Raising a lower bound with T1 and T2 operators, a few at a time: 5 electrons in 4 orbitals of F···Cl···NH₂ with Cl 2.00 Å from F and 2.14 Å from N

The reacting complex F···Cl···NH₂, with Cl 2.00 Å from F and 2.14 Å from N, in a straight line. We keep 5 electrons in 4 atom-centred combinations of ROHF/6-31G orbitals of the doublet, and freeze the other 30. They are 1 = p(Cl→F), 2 = p(F→Cl), 3 = p(Cl), 4 = p(N).

Let a_p and b_p remove an up and a down electron from orbital p, and E_pq = a_p†a_q + b_p†b_q. Then H = Σ h_pq E_pq + ½ Σ (pq|rs) (E_pq E_rs − δ_qr E_ps) is defined by these rounded integrals, with h_pq = h_qp and (pq|rs) = (qp|rs) = (rs|pq). Any others are set to zero. That can drop small repulsion integrals, apart from their mean field, which we add to h. With that and the rounding, this H is only a model of the active space. Energies are in millihartree.
h11 = −1954, h22 = −1907, h33 = −1940, h44 = −1375, h12 = −155, h13 = 10, h14 = −76, h23 = 8, h24 = −2, h34 = 22
(11|11) = 537, (11|22) = 317, (11|33) = 478, (11|44) = 271, (22|22) = 909, (22|33) = 266, (22|44) = 142, (33|33) = 542, (33|44) = 230, (44|44) = 694
(12|12) = 8, (13|13) = 30, (14|14) = 5
(11|12) = 9, (11|24) = 2, (11|34) = 2, (22|12) = 4, (22|13) = −4, (22|24) = 3, (22|34) = 2, (33|12) = 4, (33|34) = 2, (44|12) = −23, (44|14) = −10, (44|24) = 5, (44|34) = 3
(14|24) = −2

E₀ is the lowest energy of this finite-basis H for 5 electrons with total spin 1/2. ⟨H⟩ is linear in the moments γ_pq = ⟨E_pq⟩ and Γ(pq|rs) = ⟨E_pq E_rs⟩ − δ_qr γ_ps, the spin-free one- and two-electron reduced density matrices (RDMs). As H is real, we can take the state to be real, with γ_pq = γ_qp and Γ(pq|rs) = Γ(rs|pq) = Γ(qp|sr). Minimizing ⟨H⟩ over all values of the moments that meet a chosen set of necessary conditions is a semidefinite program, and gives a lower bound (the variational 2-RDM method, or bootstrap).

Our operators are the excitations E_pq, the triplet excitations M_pq = √6 b_p†a_q, the singlet pairs S_pq = b_q a_p + b_p a_q, the triplet pairs T_pq = √6 a_q a_p, the hole pairs S† and T†, and c_p = √2 a_p and c†. The square roots only clear fractions. Averaging a state over all directions of its spin leaves γ and Γ unchanged, so we always do so, for trial states too. Then γ and Γ determine the averages of our operators' products, through ⟨a_p†a_q⟩ = γ_pq/2, ⟨a_p†b_r†b_s a_q⟩ = [2Γ(pq|rs) + Γ(ps|rq)]/6 and ⟨a_p†a_r†a_s a_q⟩ = [Γ(pq|rs) − Γ(ps|rq)]/6, and the same with a and b exchanged.

The N-representability conditions that we impose are:
- Sum rules, two for the number of electrons and one for the total spin: Σ γ_pp = 5, Σ_r Γ(pq|rr) = 4γ_pq and Σ Γ(pq|qp) = −4.
- The square O†O has ⟨O†O⟩ ≥ 0 for every real combination O of the operators in a chosen basis, so that their moment matrix ⟨A†B⟩ is positive semidefinite. It has a block for each type of operator, and the constant 1 counts as type E. Complete blocks give the P (S, T), Q (S†, T†) and G (E, M) conditions.

For a cubic operator O, the three-body terms cancel in the anticommutator {O†, O} = O†O + OO†, which we take as its square. So ⟨{O†, O}⟩ ≥ 0 is one more condition on the same moments (Erdahl). Cubic operators in the basis get blocks of their own, with entries ⟨{A†, B}⟩. The blocks Ec and Ma hold the products E_pq c_r (spin 1/2) and M_pq a_r (spin 3/2), and if complete they give the T2 condition. Sc and Ta hold S_pq c_r (spin 1/2) and T_pq a_r (spin 3/2), and give T1. Not all are independent, as S_pq c_r + S_qr c_p + S_rp c_q = 0. As in the T2′ condition, block Ec can also take linear operators L′ and L″, through ⟨(O + L′)†(O + L′) + (O + L″)(O + L″)†⟩ ≥ 0.

This H is small enough to diagonalize, so we do that first. To make a trial state, we take the main kets of the exact lowest state, and optimize and round their amplitudes. This trial state, which we don't normalize, gives an upper bound. In its kets, pq creates the singlet pair a_p†b_q† + a_q†b_p†, pp creates a_p†b_p†, and a lone p creates a_p†.
ψ = 500|22 33 4⟩ + 475|12 33 4⟩ + 173|11 33 4⟩ − 108|11 33 2⟩ + 97|22 33 1⟩ − 86|33 44 2⟩ − 57|14 33 2⟩ + 49|12 44 3⟩ + 47|22 44 3⟩ − 46|11 24 3⟩ − 39|22 34 1⟩ − 27|11 22 4⟩ − 24|33 44 1⟩ + 19|11 44 3⟩ − 17|11 23 4⟩ − 16|13 22 4⟩ + 7|11 22 3⟩ + 5|22 44 1⟩
Its energy is U ≈ −6157.836, and its correlation energy, counted from the determinant of its most occupied natural orbitals, is 44. The orbitals hold 0.74, 1.28, 1.98 and 0.99 electrons, each rounded separately. By the gap we mean U minus the lower bound, and by a gain or loss a rise or fall of the lower bound. We also use E₀ to judge our progress and decide when to stop.

We start with every linear and quadratic operator in the basis. The bound is then −6158.891.

At each step we look for single operators or small groups that would rule out the current minimizer, and shortlist them, mainly by cheap estimates that use ψ. We try each candidate by solving again, and keep the one that raises the bound most per operator. Those that we show or work through are picked afterwards: the winner, and a sample that favours large gains and violations. Choices are made before rounding, and ties or very near ties are broken arbitrarily. Gains, losses and computed bounds follow from the rounded gaps, so a very small gain or loss shows as zero. Moments, matrix entries, weights and other diagnostics are each rounded from unrounded values, so they can disagree in the last digits, or show as zero when small. Numbers are computed in floating point unless they are called proved. Proved bounds are rounded outwards, and the windows between them come from the printed numbers, as do percentages. By the minimizer we mean the optimal moments, taken near their analytic centre if they aren't unique.

The dual solution is a certificate: it writes ⟨H⟩ as the bound plus nonnegative terms, such as weighted squares. A term's slack is its value in ψ, so the slacks add up to the gap and show where the bound, or ψ, falls short. In a tight certificate, an operator's square can therefore have a large weight only if the operator nearly annihilates ψ. A certificate's split into squares isn't unique, so squares that we quote in different places can come from different splits. If a square averages to −v at the minimizer, forcing it up to zero should raise the bound by about kv²/2, where k is its stiffness. A new operator often gains more than that, since it allows other squares too. One extra solve gives the stiffness of every square: 1/k = gᵀ(∇²Φ)⁻¹g, where g is the gradient of that average with respect to the independent moments, and Φ = −μ Σ log det is the interior-point solver's barrier, summed over the blocks and scalar inequalities, at the central path's point with μ = gap/200.

Step 1. The gap is 1.055. We try 18 candidates, and show 9.
Terms with most slack, taking at most one from each block: the square of M12 + 0.7 M22 − 0.58 M21 − 0.49 M11 + … with weight 33 has 0.45; the square of S44 − 0.59 S22 − 0.58 S14 + 0.56 S12 + … with weight 21 has 0.17.
add | lowest eigenvector of the enlarged matrix | eigenvalue −v | eigenvector's square in ψ | k | kv²/2 | gain
M11a2, M11a4, M21a2, M21a4 | 0.7 M21a2 − 0.6 M11a2 + 0.3 M21a4 − 0.3 M11a4 | −0.015 | 0.022 | 720 | 0.081 | 0.053
M11a2, M21a2, M22a4, M42a4 | 0.9 M11a2 + 0.3 M21a2 − 0.1 M22a4 − 0.1 M42a4 | −0.016 | 0.0069 | 1200 | 0.15 | 0.178
M11a2, M22a4, M42a4 | M11a2 − 0.1 M22a4 − 0.1 M42a4 | −0.0046 | 0.022 | 980 | 0.010 | 0.010
S11c2, S14c2, S22c1 | 0.9 S22c1 + 0.3 S11c2 + 0.2 S14c2 | −0.0065 | 0.012 | 1600 | 0.034 | 0.036
S11c2, S14c2, S24c1, S44c2 | 0.7 S24c1 + 0.5 S44c2 − 0.4 S14c2 − 0.4 S11c2 | −0.054 | 0.0081 | 220 | 0.32 | 0.206
S11c4, S12c4, S14c2, S44c2 | 0.7 S14c2 − 0.6 S44c2 + 0.4 S12c4 − 0.2 S11c4 | −0.029 | 0.0035 | 1100 | 0.46 | 0.368
S14c2, S24c1, S44c1 | 0.6 S24c1 + 0.6 S44c1 − 0.5 S14c2 | −0.028 | 0.013 | 370 | 0.15 | 0.126
S14c2, S24c1, S44c2 | 0.8 S24c1 − 0.5 S14c2 + 0.4 S44c2 | −0.025 | 0.024 | 330 | 0.10 | 0.080
T12a3, T12a4, T23a4 | 0.7 T12a4 − 0.7 T12a3 + 0.2 T23a4 | −0.0046 | 0.0080 | 3600 | 0.038 | 0.034
We keep S11c4, S12c4, S14c2 and S44c2. To see why S14c2 and S12c4 go together, note that S14c2|12 33 4⟩ = −0.5 S12c4|12 33 4⟩ and S14c2|14 33 2⟩ = S12c4|12 33 4⟩. In ψ, |12 33 4⟩ and |14 33 2⟩ have amplitudes 475 and −57, so they cancel in S14c2 + 0.62 S12c4. Its square averages to 0.017 in ψ, against 0.85 for S14c2 alone. The new certificate has S12c4 in the square of S14c2 − 0.62 S44c2 + 0.56 S12c4 − 0.17 S11c4, with weight 16.

Step 2. The gap is 0.687. We try 22 candidates, and show 5.
Slack in each block or other part of the certificate, leaving out any that rounds to zero: E 0.26, M 0.23, S 0.04, S† 0.10, T† 0.03, Sc 0.03.
(a) The minimizer has Γ(24|42) = −0.744 (−0.724 in ψ; coefficient 0 in ⟨H⟩) and Γ(12|41) = 0.182 (0.165 in ψ; coefficient 0 in ⟨H⟩). For A = S14c2, B = S44c1, C = S12c4 and D = S11c4,
⟨{A†, A}⟩ = 4 − 2γ11 − 2γ22 − 2γ44 + Γ(11|22) + 2Γ(11|44) + 2Γ(14|41) + Γ(22|44) = 0.9013
⟨{A†, B}⟩ = 2γ24 + 2Γ(12|41) − 2Γ(24|44) = 0.2240, ⟨{B†, B}⟩ = 8 − 4γ11 − 8γ44 + 4Γ(11|44) + 4Γ(44|44) = 0.093
⟨{A†, C}⟩ = −2 + γ11 + γ22 + γ44 − Γ(11|22) − Γ(11|44) − Γ(12|21) − Γ(14|41) + Γ(24|42) = −1.4784, ⟨{B†, C}⟩ = 2γ24 − 2Γ(11|24) − 2Γ(12|41) − 2Γ(24|44) = −0.321, ⟨{C†, C}⟩ = 4 − 2γ11 − 2γ22 − 2γ44 + 2Γ(11|22) + Γ(11|44) + 2Γ(12|21) + Γ(22|44) = 2.461
⟨{A†, D}⟩ = 2γ12 − 2Γ(11|12) + 2Γ(14|42) = 0.440, ⟨{B†, D}⟩ = 4γ14 − 4Γ(11|14) − 4Γ(14|44) = 0.190, ⟨{C†, D}⟩ = −4γ12 + 4Γ(11|12) + 2Γ(12|44) = −0.76, ⟨{D†, D}⟩ = 8 − 8γ11 − 4γ44 + 4Γ(11|11) + 4Γ(11|44) = 1.37
So O = A − 0.6B + 0.54C + 0.07D has ⟨{O†, O}⟩ = −0.010, against 0.0065 in ψ.
Adding S44c1 would give the enlarged matrix the lowest eigenvalue −0.0063, whose eigenvector's square has stiffness 2100, which suggests a gain of 0.042. It gains 0.073.
(b) The minimizer has Γ(24|42) = −0.744 (−0.724 in ψ; coefficient 0 in ⟨H⟩). For A = S14c2, B = S12c4 and C = S34c2,
⟨{A†, A}⟩ = 4 − 2γ11 − 2γ22 − 2γ44 + Γ(11|22) + 2Γ(11|44) + 2Γ(14|41) + Γ(22|44) = 0.9013
⟨{A†, B}⟩ = −2 + γ11 + γ22 + γ44 − Γ(11|22) − Γ(11|44) − Γ(12|21) − Γ(14|41) + Γ(24|42) = −1.4784, ⟨{B†, B}⟩ = 4 − 2γ11 − 2γ22 − 2γ44 + 2Γ(11|22) + Γ(11|44) + 2Γ(12|21) + Γ(22|44) = 2.461
⟨{A†, C}⟩ = −2γ13 + Γ(13|22) + 2Γ(13|44) + 2Γ(14|43) = −0.194, ⟨{B†, C}⟩ = γ13 − Γ(12|23) − Γ(13|22) − Γ(13|44) − Γ(14|43) = 0.074, ⟨{C†, C}⟩ = 4 − 2γ22 − 2γ33 − 2γ44 + Γ(22|33) + Γ(22|44) + 2Γ(33|44) + 2Γ(34|43) = 1.26
So O = A + 0.6B + 0.1C has ⟨{O†, O}⟩ = −0.0041, against 0.0031 in ψ.
Adding S34c2 would give eigenvalue −0.0047 and stiffness 2600, so we expect 0.029. It gains 0.036.
Gains from other candidates: S22c1 → 0.016; S22c4 → 0.013; S23c4 → 0.011.
We keep S44c1, which takes three electrons from p(Cl→F) and p(N).

Step 3. The gap is 0.614. We try 22 candidates, and show 6.
Terms with most slack: the square of E22 − 0.64 E21 − 0.27 E44 − 0.49 + … with weight 78 has 0.14; the square of M12 + 0.74 M22 + 0.57 M31 − 0.53 M21 + … with weight 21 has 0.14; the square of S34† − 0.84 S33† − 0.47 S44† + 0.47 S22† + … with weight 21 has 0.06.
The minimizer has Γ(24|42) = −0.739 (−0.724 in ψ; coefficient 0 in ⟨H⟩) and γ11 = 0.748 (0.744 in ψ). For A = S14c2, B = S12c4 and C = S34c2,
⟨{A†, A}⟩ = 4 − 2γ11 − 2γ22 − 2γ44 + Γ(11|22) + 2Γ(11|44) + 2Γ(14|41) + Γ(22|44) = 0.8880
⟨{A†, B}⟩ = −2 + γ11 + γ22 + γ44 − Γ(11|22) − Γ(11|44) − Γ(12|21) − Γ(14|41) + Γ(24|42) = −1.4657, ⟨{B†, B}⟩ = 4 − 2γ11 − 2γ22 − 2γ44 + 2Γ(11|22) + Γ(11|44) + 2Γ(12|21) + Γ(22|44) = 2.4587
⟨{A†, C}⟩ = −2γ13 + Γ(13|22) + 2Γ(13|44) + 2Γ(14|43) = −0.190, ⟨{B†, C}⟩ = γ13 − Γ(12|23) − Γ(13|22) − Γ(13|44) − Γ(14|43) = 0.071, ⟨{C†, C}⟩ = 4 − 2γ22 − 2γ33 − 2γ44 + Γ(22|33) + Γ(22|44) + 2Γ(33|44) + 2Γ(34|43) = 1.26
So O = A + 0.6B + 0.1C has ⟨{O†, O}⟩ = −0.0026, against 0.0031 in ψ.
Adding S34c2 would give eigenvalue −0.0048 and stiffness 1600, so we expect 0.018. It gains 0.022.
Other candidates:
add | eigenvector | −v | in ψ | k | kv²/2 | gain
S11c2 | 0.7 S14c2 − 0.4 S44c2 + 0.4 S12c4 − 0.3 S11c2 + … | −0.0013 | 0.0022 | 2500 | 0.002 | 0.007
S11c2, S22c1, S22c4, S33c2 | 0.6 S22c1 + 0.5 S11c2 − 0.4 S44c1 + 0.3 S22c4 + … | −0.015 | 0.0043 | 1200 | 0.14 | 0.221
S13c2, S22c3 | 0.7 S14c2 + 0.5 S13c2 + 0.4 S12c4 + 0.3 S22c3 + … | −0.0064 | 0.0022 | 2200 | 0.045 | 0.035
S22c1, S22c4 | 0.6 S44c1 − 0.4 S22c4 − 0.4 S22c1 + 0.4 S12c4 + … | −0.0089 | 0.0052 | 730 | 0.029 | 0.035
S22c4 | 0.6 S44c1 + 0.4 S12c4 − 0.4 S44c2 − 0.4 S22c4 + … | −0.0055 | 0.0027 | 510 | 0.008 | 0.014
We keep S11c2, S22c1, S22c4 and S33c2.

Step 4. The gap is 0.393. We try 18 candidates, and show 10.
Slack by part: E 0.094, M 0.145, S 0.007, S† 0.037, T† 0.003, Sc 0.107.
The minimizer has Γ(12|43) = −0.110 (−0.089 in ψ; coefficient 0 in ⟨H⟩). For A = S44c1, B = S34c2, C = S12c4 and D = S22c4,
⟨{A†, A}⟩ = 8 − 4γ11 − 8γ44 + 4Γ(11|44) + 4Γ(44|44) = 0.08134
⟨{A†, B}⟩ = 2Γ(12|43) = −0.2209, ⟨{B†, B}⟩ = 4 − 2γ22 − 2γ33 − 2γ44 + Γ(22|33) + Γ(22|44) + 2Γ(33|44) + 2Γ(34|43) = 1.260
⟨{A†, C}⟩ = 2γ24 − 2Γ(11|24) − 2Γ(12|41) − 2Γ(24|44) = −0.2994, ⟨{B†, C}⟩ = γ13 − Γ(12|23) − Γ(13|22) − Γ(13|44) − Γ(14|43) = 0.064, ⟨{C†, C}⟩ = 4 − 2γ11 − 2γ22 − 2γ44 + 2Γ(11|22) + Γ(11|44) + 2Γ(12|21) + Γ(22|44) = 2.459
⟨{A†, D}⟩ = −4Γ(12|42) = 0.0229, ⟨{B†, D}⟩ = 2γ23 − 2Γ(22|23) − 2Γ(23|44) − 2Γ(24|43) = −0.105, ⟨{C†, D}⟩ = −4γ12 + 4Γ(12|22) + 2Γ(12|44) = 0.821, ⟨{D†, D}⟩ = 8 − 8γ22 − 4γ44 + 4Γ(22|22) + 4Γ(22|44) = 1.371
So O = A + 0.16B + 0.15C − 0.1D has ⟨{O†, O}⟩ = −0.00065, against 0.0063 in ψ.
Adding S34c2 would give eigenvalue −0.0021 and stiffness 2700, so we expect 0.006. It gains 0.010.
Other candidates:
add | eigenvector | −v | in ψ | k | kv²/2 | gain
S11c3 | 0.7 S22c1 + 0.5 S11c2 − 0.3 S12c4 − 0.05 S11c3 + … | −0.00077 | 0.0016 | 42000 | 0.012 | 0.016
S12c3, S23c1 | 0.6 S14c2 + 0.5 S12c4 − 0.3 S23c1 − 0.3 S11c2 + … | −0.0017 | 0.0012 | 13000 | 0.019 | 0.040
S13c2 | 0.7 S22c1 + 0.5 S11c2 + 0.3 S14c2 + 0.03 S13c2 + … | −0.00053 | 0.0017 | 64000 | 0.009 | 0.010
S13c2, S22c3 | 0.6 S14c2 + 0.5 S13c2 + 0.4 S12c4 + 0.3 S22c3 + … | −0.0033 | 0.0016 | 3500 | 0.019 | 0.042
S13c4 | 0.5 S44c1 + 0.4 S12c4 − 0.4 S22c1 − 0.04 S13c4 + … | −0.00049 | 0.0018 | 32000 | 0.004 | 0.009
S23c1 | 0.7 S22c1 + 0.5 S11c2 − 0.3 S44c1 + 0.04 S23c1 + … | −0.00074 | 0.0016 | 45000 | 0.012 | 0.016
S24c3 | 0.5 S22c1 − 0.5 S12c4 − 0.5 S14c2 − 0.03 S24c3 + … | −0.00060 | 0.0012 | 45000 | 0.008 | 0.014
S33c4 | 0.5 S22c1 + 0.4 S11c2 − 0.4 S14c2 + 0.008 S33c4 + … | −0.00024 | 0.0013 | 400000 | 0.012 | 0.008
S34c1 | 0.9 S44c1 − 0.4 S14c2 − 0.1 S12c4 + 0.1 S34c1 + … | −0.0014 | 0.0018 | 5200 | 0.005 | 0.009
We keep S13c2 and S22c3. Note that S13c2|12 33 4⟩ = −0.5 S22c3|22 33 4⟩. These kets have amplitudes 475 and 500 in ψ, so they cancel in S13c2 + 0.47 S22c3. Its square averages to 0.061 in ψ, against 0.67 for S13c2 alone. The new certificate has S22c3 in the square of S22c1 + 0.89 S11c2 − 0.86 S12c4 − 0.46 S13c2 − 0.25 S22c3 + …, with weight 7.1, and its cross terms with S22c3 supply 14 of the coefficient 20 of γ13 in ⟨H⟩.

Step 5. The gap is 0.351. We try 14 candidates.
Terms with most slack: the square of M12 + 0.72 M31 + 0.69 M22 − 0.66 M21 + … with weight 20 has 0.10; the square of S22c1 + 0.82 S11c2 − 0.67 S44c1 − 0.39 S12c4 + … with weight 14 has 0.07.
As a check, we then solve for each operator not yet in block Sc, with these gains: S11c3 → 0.013; S12c3 → 0.003; S13c4 → 0.011; S14c3 → 0.013; S23c1 → 0.003; S23c4 → 0.016; S24c1 → 0.000; S24c3 → 0.018; S33c1 → 0.004; S33c4 → 0.011; S34c1 → 0.024; S34c2 → 0.010; S44c3 → 0.003.
The best of these is also the best of our candidates. We keep S34c1, which takes three electrons from p(Cl→F), p(Cl) and p(N). The new certificate has S34c1 in the square of S44c1 − 0.61 S14c2 − 0.32 S22c1 + 0.12 S34c1 + …, with weight 20.

Step 6. The gap is 0.327. We try 13 candidates, and show 7.
add | eigenvector | −v | in ψ | k | kv²/2 | gain
S14c3 | 0.6 S44c1 + 0.5 S12c4 + 0.4 S14c2 + 0.03 S14c3 + … | −0.00050 | 0.0010 | 53000 | 0.007 | 0.012
S23c1, S23c4 | 0.6 S14c2 + 0.5 S12c4 + 0.4 S44c1 + 0.3 S23c1 + … | −0.0011 | 0.0013 | 17000 | 0.010 | 0.024
S23c4 | 0.5 S44c1 + 0.5 S12c4 + 0.5 S14c2 − 0.03 S23c4 + … | −0.00070 | 0.0011 | 37000 | 0.009 | 0.018
S24c3 | 0.5 S12c4 + 0.5 S14c2 + 0.4 S44c1 + 0.03 S24c3 + … | −0.00062 | 0.0010 | 43000 | 0.008 | 0.017
S33c1 | 0.7 S14c2 + 0.4 S12c4 + 0.3 S22c1 − 0.03 S33c1 + … | −0.00033 | 0.00087 | 57000 | 0.003 | 0.006
S33c4 | 0.5 S14c2 − 0.5 S22c1 − 0.4 S11c2 − 0.011 S33c4 + … | −0.00039 | 0.00093 | 200000 | 0.015 | 0.015
S34c2 | 0.8 S44c1 + 0.3 S14c2 + 0.3 S12c4 + 0.2 S34c2 + … | −0.00075 | 0.0014 | 7000 | 0.002 | 0.004
We keep S23c4, which takes three electrons from p(F→Cl), p(Cl) and p(N).

Step 7. The gap is 0.309. We try 11 candidates, and show 6.
add | eigenvector | −v | in ψ | k | kv²/2 | gain
S12c3 | 0.6 S14c2 + 0.4 S12c4 + 0.4 S22c3 − 0.4 S12c3 + … | −0.0010 | 0.0015 | 8500 | 0.004 | 0.006
S23c1 | 0.6 S14c2 + 0.4 S12c4 + 0.4 S23c1 + 0.3 S22c3 + … | −0.00087 | 0.0013 | 11000 | 0.004 | 0.006
S24c3 | 0.7 S44c1 + 0.4 S44c2 + 0.3 S22c1 − 0.2 S24c3 + … | −0.0010 | 0.0011 | 4600 | 0.002 | 0.003
S33c4 | 0.5 S14c2 − 0.5 S22c1 − 0.4 S44c1 − 0.011 S33c4 + … | −0.00040 | 0.00091 | 180000 | 0.014 | 0.016
S34c2 | 0.7 S44c1 + 0.5 S44c2 + 0.3 S22c1 + 0.2 S34c2 + … | −0.0010 | 0.0012 | 4200 | 0.002 | 0.003
S44c3 | 0.6 S22c1 + 0.5 S11c2 − 0.4 S14c2 + 0.1 S44c3 + … | −0.00047 | 0.00091 | 89000 | 0.010 | 0.011
We keep S33c4, which takes three electrons from p(Cl) and p(N).

Step 8. The gap is 0.293. We try 9 candidates, and show 6.
Slack by part: E 0.042, M 0.073, S 0.024, S† 0.048, T† 0.003, Sc 0.103.
add | eigenvector | −v | in ψ | k | kv²/2 | gain
S12c3 | 0.6 S14c2 + 0.4 S22c3 − 0.4 S12c3 + 0.4 S12c4 + … | −0.0012 | 0.0012 | 6900 | 0.005 | 0.006
S13c4, S44c3 | 0.8 S44c3 + 0.3 S22c1 + 0.3 S13c4 + 0.2 S34c1 + … | −0.0019 | 0.00032 | 13000 | 0.023 | 0.053
S23c1 | 0.6 S14c2 + 0.4 S12c4 + 0.4 S23c1 + 0.4 S22c3 + … | −0.0010 | 0.0011 | 9100 | 0.005 | 0.006
S24c3 | 0.8 S44c1 + 0.4 S44c2 − 0.2 S24c3 − 0.2 S13c2 + … | −0.00054 | 0.0013 | 5500 | 0.001 | 0.001
S33c1 | 0.7 S22c1 + 0.5 S14c2 + 0.3 S11c2 − 0.04 S33c1 + … | −0.00036 | 0.00088 | 45000 | 0.003 | 0.005
S44c3 | 0.7 S22c1 + 0.6 S11c2 − 0.2 S12c4 + 0.1 S44c3 + … | −0.00010 | 0.00084 | 230000 | 0.001 | 0.002
We keep S13c4 and S44c3.

Step 9. The gap is 0.240. We try 9 candidates, and show 6.
Terms with most slack: the square of M12 − 0.72 M21 + 0.67 M22 − 0.58 M11 + … with weight 18 has 0.07; the square of S14c2 + 0.56 S12c4 − 0.43 S44c2 − 0.37 S44c3 + … with weight 27 has 0.05; the square of E22 − 0.98 E34 + 0.94 E44 − 1.66 + … with weight 25 has 0.037.
add | eigenvector | −v | in ψ | k | kv²/2 | gain
S11c3 | 0.7 S44c3 + 0.5 S14c2 + 0.3 S13c4 + 0.1 S11c3 + … | −0.00023 | 0.00031 | 53000 | 0.001 | 0.006
S11c3, S12c3 | 0.5 S12c3 − 0.5 S14c2 − 0.4 S22c3 − 0.3 S11c3 + … | −0.0017 | 0.00045 | 14000 | 0.020 | 0.033
S12c3 | 0.5 S22c3 + 0.5 S14c2 − 0.4 S12c3 − 0.3 S11c2 + … | −0.0010 | 0.00089 | 16000 | 0.008 | 0.009
S23c1 | 0.5 S14c2 + 0.4 S13c2 + 0.4 S22c3 + 0.4 S23c1 + … | −0.00079 | 0.00076 | 25000 | 0.008 | 0.009
S24c3 | 0.8 S44c2 + 0.4 S22c4 − 0.3 S24c3 + 0.2 S14c2 + … | −0.0013 | 0.00029 | 4100 | 0.003 | 0.010
S34c2 | 0.8 S44c2 + 0.4 S22c4 + 0.3 S34c2 + 0.2 S14c2 + … | −0.0014 | 0.00029 | 3800 | 0.004 | 0.010
We keep S11c3 and S12c3. Note that S22c3|22 33 4⟩ = S12c3|12 33 4⟩. These kets have amplitudes 500 and 475 in ψ, so they cancel in S22c3 − 1.1 S12c3. Its square averages to 0.10 in ψ, against 2.5 for S22c3 alone. The new certificate has S12c3 in the square of S12c3 − 0.96 S14c2 − 0.93 S22c3 − 0.58 S12c4 + …, with weight 8.9.

Step 10. The gap is 0.207. We try 3 candidates.
As a check, we then solve for each operator not yet in block Sc, with these gains: S14c3 → 0.000; S23c1 → 0.000; S24c1 → 0.000; S24c3 → 0.008; S33c1 → 0.001; S34c2 → 0.008.
The best of these is also the best of our candidates. We keep S24c3, which takes three electrons from p(F→Cl), p(Cl) and p(N). The new certificate has S24c3 in the square of S22c3 − 0.99 S12c3 − 0.71 S44c2 + 0.44 S24c3 + …, with weight 5.3.

Step 11. The gap is 0.199. We try 1 candidate.
Gains from some candidates: S33c1 → 0.001.
A larger group can help where its members can't. So when progress is slow, we may also add many of a block's operators at once, and repeatedly drop those that the certificate needs least. Of the groups along the way that are small enough for one step (never over 14) and keep over 15% of the gain that the pruning starts with, we take the one that gains most per operator. Blocks that are hardly violated or lack fewer than four operators are left out. A dash means that the operators added gain too little to be worth pruning, or that pruning left no such group. In block Ec the pruning starts from only 64 of the missing operators.
block | lowest eigenvalue if complete | missing operators | gain from all | group left by pruning | its gain | per operator
Ec | −0.0025 | 72 | 0.193 | – | – | –
Ma | −0.0023 | 24 | 0.067 | M11a2, M11a4, M12a4, M13a4, M21a2, M22a4, M31a2, M31a3, M31a4, M32a3, M32a4, M33a4, M41a4, M42a4 | 0.049 | 0.0035
Sc | −0.000061 | 5 | 0.001 | – | – | –
We keep M11a2, M11a4, M12a4, M13a4, M21a2, M22a4, M31a2, M31a3, M31a4, M32a3, M32a4, M33a4, M41a4 and M42a4.

Step 12. The gap is 0.150. We try 12 candidates, and show 5.
Slack by part: E 0.030, M 0.023, S† 0.030, Ma 0.014, Sc 0.053.
Terms with most slack: the square of S14c2 − 0.75 S44c1 + 0.49 S12c3 + 0.43 S12c4 + … with weight 13 has 0.032; the square of E44 + 0.63 E22 − 0.49 E21 − 1.25 + … with weight 68 has 0.023.
add | eigenvector | −v | in ψ | k | kv²/2 | gain
M23a4, M41a3 | 0.6 M11a2 + 0.4 M21a2 − 0.4 M31a2 − 0.3 M31a3 + … | −0.00015 | 0.00027 | 480000 | 0.005 | 0.006
M23a4, M43a4 | 0.8 M33a4 − 0.4 M11a2 + 0.3 M31a2 − 0.2 M21a2 + … | −0.00048 | 0.00018 | 27000 | 0.003 | 0.009
M41a3 | 0.6 M11a2 + 0.4 M21a2 − 0.4 M31a2 + 0.014 M41a3 + … | −0.000055 | 0.00028 | 1200000 | 0.002 | 0.002
M43a4 | 0.5 M33a4 − 0.5 M11a2 − 0.4 M21a2 − 0.04 M43a4 + … | −0.00012 | 0.00036 | 150000 | 0.001 | 0.003
S33c1 | 0.6 S14c2 + 0.5 S13c2 − 0.3 S44c1 − 0.04 S33c1 + … | −0.00035 | 0.00059 | 55000 | 0.003 | 0.005
We keep S33c1, which takes three electrons from p(Cl→F) and p(Cl).

Step 13. The gap is 0.145. We try 10 candidates, and show 6.
Gains from some candidates: M21a4, M23a4 and M43a4 → 0.009; M23a4 → 0.003; M23a4 and M41a3 → 0.006; M23a4 and M43a4 → 0.009; M41a3 → 0.003; M43a4 → 0.003.
We again add many operators at once and prune them. In block Ec the pruning starts from only 64 of the missing operators.
block | lowest eigenvalue if complete | missing operators | gain from all | group left by pruning | its gain | per operator
Ec | −0.0019 | 72 | 0.139 | – | – | –
Ma | −0.00091 | 10 | 0.018 | M11a3, M21a3, M43a4 | 0.010 | 0.0033
We keep M23a4 and M43a4.

At step 10 we also tried adding many operators at once and pruning them, but got no better small group. With 36 operators added, the bound is −6157.972 and the gap is 0.136. We stop here, after trying two more steps and undoing them, because they gain little per operator. The first one's best candidate, M41a3, would gain only 0.001. Adding many operators at once and pruning them gives no better small group.

To judge what completing one block would gain, we can add up kv²/2 over the negative eigenvectors that it would have at the last minimizer:
block | lowest eigenvalue | Σ kv²/2 | gain
Ec | −0.0019 | 0.15 | 0.130
Ma | −0.00037 | 0.004 | 0.009
Sc | 0 | 0 | 0.000
Ta | 0.0027 | 0 | 0.000
Completing every cubic block would leave a gap of 0.006.

To see which of the first 12 choices still matter, we take each out of the final basis in turn:
operators | gain when added | loss if removed now
S11c4, S12c4, S14c2, S44c2 | 0.368 | 0.208
S44c1 | 0.073 | 0.049
S11c2, S22c1, S22c4, S33c2 | 0.221 | 0.082
S13c2, S22c3 | 0.042 | 0.033
S34c1 | 0.024 | 0.023
S23c4 | 0.018 | 0.010
S33c4 | 0.016 | 0.029
S13c4, S44c3 | 0.053 | 0.049
S11c3, S12c3 | 0.033 | 0.028
S24c3 | 0.008 | 0.017
M11a2, M11a4, M12a4, M13a4, M21a2, M22a4, M31a2, M31a3, M31a4, M32a3, M32a4, M33a4, M41a4, M42a4 | 0.049 | 0.062
S33c1 | 0.005 | 0.005

The sum-of-squares certificate for the conditions that we chose, rounded to rational numbers and verified in exact arithmetic, proves E₀ ≥ −6157.973. These are some of its main squares:
weight | operator | slack
190 | S22† + 0.32 S12† − 0.05 S23† − 0.03 S13† + … | 0.016
21 | S44c3 − 0.42 S44c1 + 0.34 S13c4 + 0.32 S22c1 + … | 0.008
19 | M11a2 + 0.72 M21a2 − 0.66 M33a4 − 0.54 M31a2 + … | 0.011
15 | S44c1 − 0.36 S14c2 − 0.29 S44c2 − 0.26 S22c4 + … | 0.014
14 | S22c3 − 0.87 S12c3 + 0.5 S13c2 − 0.48 S11c2 + … | 0.012
8.9 | S14c2 − 0.89 S44c2 + 0.74 S12c4 + 0.42 S13c2 + … | 0.012
The operator S23† + 0.7 S13† puts an electron into the bonding combination of p(F→Cl) and p(Cl→F), φ2 + 0.7φ1 (where φ_p is orbital p), which already holds 1.89 electrons. So its square averages to only 0.00095 in ψ, against 0.0035 for S23† alone.

With the trial state, we have proved −6157.973 ≤ E₀ ≤ −6157.836, a window of 0.137, or 0.31% of ψ's correlation energy. Our earlier diagonalization gave E₀ ≈ −6157.842, so the lower bound is off by 0.131 and the upper by 0.006.